Free energy of a sixteen-vertex model on the square lattice

Each edge of the infinite square lattice is empty (0) or carries a bond (1). A vertex has Boltzmann weight 1 with no bond, one bond or two bonds in line; 2 with four bonds; and is otherwise forbidden. Bound κ = lim Z^(1/N), where Z sums these weights on a rectangle of N vertices, with the outgoing edges free. The free energy per vertex is −kT ln κ.

Bounds are rounded outwards (lower ones down, upper ones up). Gaps and percentages come from the printed numbers.

Let λₙ and μₙ be the growth factors of Z per row on an open strip and on a cylinder, with rows of n vertices. Building Z column by column instead uses a matrix S that is symmetric, because the weights are mirror symmetric. Rayleigh's principle for S, with half of a strip as trial vector, gives κ^(n−m) ≥ λₙ/λₘ for even m < n, and tr Sⁿ gives κⁿ ≤ μₙ for even n (Calkin–Wilf).

Each growth factor is the top eigenvalue of a transfer matrix T, in which a row stands for the n edges that lead to the next. Rows equivalent under spatial symmetry form one class. Entry (i, j) sums the weights of all rows of class j that can follow one of class i. Rows that are forbidden, or that nothing can follow, are left out.

With no vertices a row is one free edge, so λ₀ = 2.
Strip of 1, on 0, 1: T = [4 1; 1 3], so λ₁ = (7 + √5)/2 ≈ 4.6180.
Strip of 2, on 00, 01, 11: T = [8 4 1; 2 7 1; 1 2 5] has the characteristic factor x² − 15x + 45, so λ₂ = (15 + 3√5)/2 ≈ 10.854.
Cylinder of 2, joined both ways round, on 00, 01, 11: T = [4 2 1; 1 4 1; 1 2 5] has the characteristic factor x³ − 13x² + 51x − 62, so μ₂ ≈ 6.9354.
Strip of 3, on 000, 001, 010, 011, 101, 111: T = [16 8 4 4 1 1; 4 13 2 3 3 1; 4 4 12 4 1 1; 2 3 2 11 1 1; 1 6 1 2 9 1; 1 2 1 2 1 9] maps (21, 13, 13, 8, 8, 5) to (537, 332, 337, 208, 205, 129), so 332/13 ≤ λ₃ ≤ 208/8. Numerically, λ₃ ≈ 25.670.
Cylinder of 3, on 000, 001, 011, 111: T = [8 6 3 1; 2 8 3 1; 1 3 7 1; 1 3 3 9] has the characteristic factor x² − 20x + 80, so μ₃ = 10 + 2√5 ≈ 14.472.
Strip of 4, on 0000, 0001, 0010, 0011, 0101, 0110, 0111, 1001, 1011, 1111: T = [32 16 16 8 4 4 4 2 2 1; 8 26 6 5 7 2 3 6 4 1; 8 6 28 6 8 4 4 1 2 1; 4 5 6 21 3 2 3 1 6 1; 2 7 8 3 19 2 3 3 4 1; 4 4 8 4 4 20 4 1 2 1; 2 3 4 3 3 2 19 1 2 1; 2 12 2 2 6 1 2 18 6 1; 1 4 2 6 4 1 2 3 16 1; 1 2 2 2 2 1 2 1 2 17] maps (13, 8, 8, 5, 5, 5, 3, 5, 3, 2) to (782, 483, 491, 304, 304, 313, 192, 299, 187, 121), so 299/5 ≤ λ₄ ≤ 192/3. Numerically, λ₄ ≈ 60.842.
Cylinder of 4, on 0000, 0001, 0011, 0101, 0111, 1111: T = [16 16 8 2 4 1; 4 17 6 4 4 1; 2 6 13 2 4 1; 1 8 4 10 4 1; 1 4 4 2 12 1; 1 4 4 2 4 17] maps (18, 12, 8, 8, 6, 9) to (593, 389, 261, 259, 195, 291), so 291/9 ≤ μ₄ ≤ 593/18. Numerically, μ₄ ≈ 32.567.
Cylinder of 6, on 000000, 000001, 000011, 000101, 000111, 001001, 001011, 001111, 010101, 010111, 011011, 011111, 111111: T = [64 96 48 24 24 12 24 12 2 6 3 6 1; 16 76 28 33 17 16 28 10 4 8 3 6 1; 8 28 53 14 14 6 34 9 2 6 7 6 1; 4 33 14 47 11 13 28 8 10 10 3 6 1; 4 17 14 11 43 5 16 8 2 14 3 6 1; 4 32 12 26 10 38 32 8 6 10 3 6 1; 2 14 17 14 8 8 48 7 4 8 7 6 1; 2 10 9 8 8 4 14 39 2 6 3 6 1; 1 12 6 30 6 9 24 6 28 12 3 6 1; 1 8 6 10 14 5 16 6 4 32 3 6 1; 1 6 14 6 6 3 28 6 2 6 27 6 1; 1 6 6 6 6 3 12 6 2 6 3 38 1; 1 6 6 6 6 3 12 6 2 6 3 6 65] maps (22, 14, 9, 9, 6, 9, 6, 4, 6, 4, 4, 3, 4) to (3914, 2509, 1635, 1616, 1084, 1614, 1061, 731, 1049, 713, 707, 539, 699), so 699/4 ≤ μ₆ ≤ 731/4. Numerically, μ₆ ≈ 179.18.

Each eigenvalue lies between a Rayleigh quotient and the largest ratio (Tv)ᵢ/vᵢ of a positive vector (Collatz–Wielandt), and what follows uses those enclosures unrounded, or the exact values. The table skips some odd n, takes the best m, and gives the least gap so far in ln κ over the estimated entropy, Δ ≈ 0.812 per vertex.
n | m | κ ≥ | κ ≤ | gap/Δ | time
1 | 0 | 2.3090 | – | – | <0.01 s
2 | 0 | 2.3296 | 2.6336 | 15% | <0.01 s
3 | 2 | 2.3649 | – | 13% | <0.01 s
4 | 2 | 2.3675 | 2.3889 | 1.1% | <0.01 s
5 | 4 | 2.3720 | – | 0.87% | <0.01 s
6 | 4 | 2.3724 | 2.3744 | 0.10% | <0.01 s
8 | 6 | 2.37309 | 2.37332 | 0.012% | <0.01 s
10 | 8 | 2.373193 | 2.373222 | 0.0015% | <0.01 s
12 | 10 | 2.3732077 | 2.3732114 | 0.00019% | 0.03 s
14 | 12 | 2.37320974 | 2.37321025 | 2.6×10⁻⁵% | 0.1 s
16 | 14 | 2.373210048 | 2.373210118 | 3.6×10⁻⁶% | 0.5 s

In ln κ, the row n = 4 lies 0.30% of Δ below the best lower bound and 0.81% above the best upper one, whereas the naive λ₄^(1/4) = 2.793 lies 20% above the upper.

Altogether 0.864243489 ≤ ln κ ≤ 0.864243519. Averaging each vertex weight independently, like Pauling, gives κ ≈ 4 × 9/16 = 2.2500, whose logarithm lies 6.6% of Δ below the lower bound.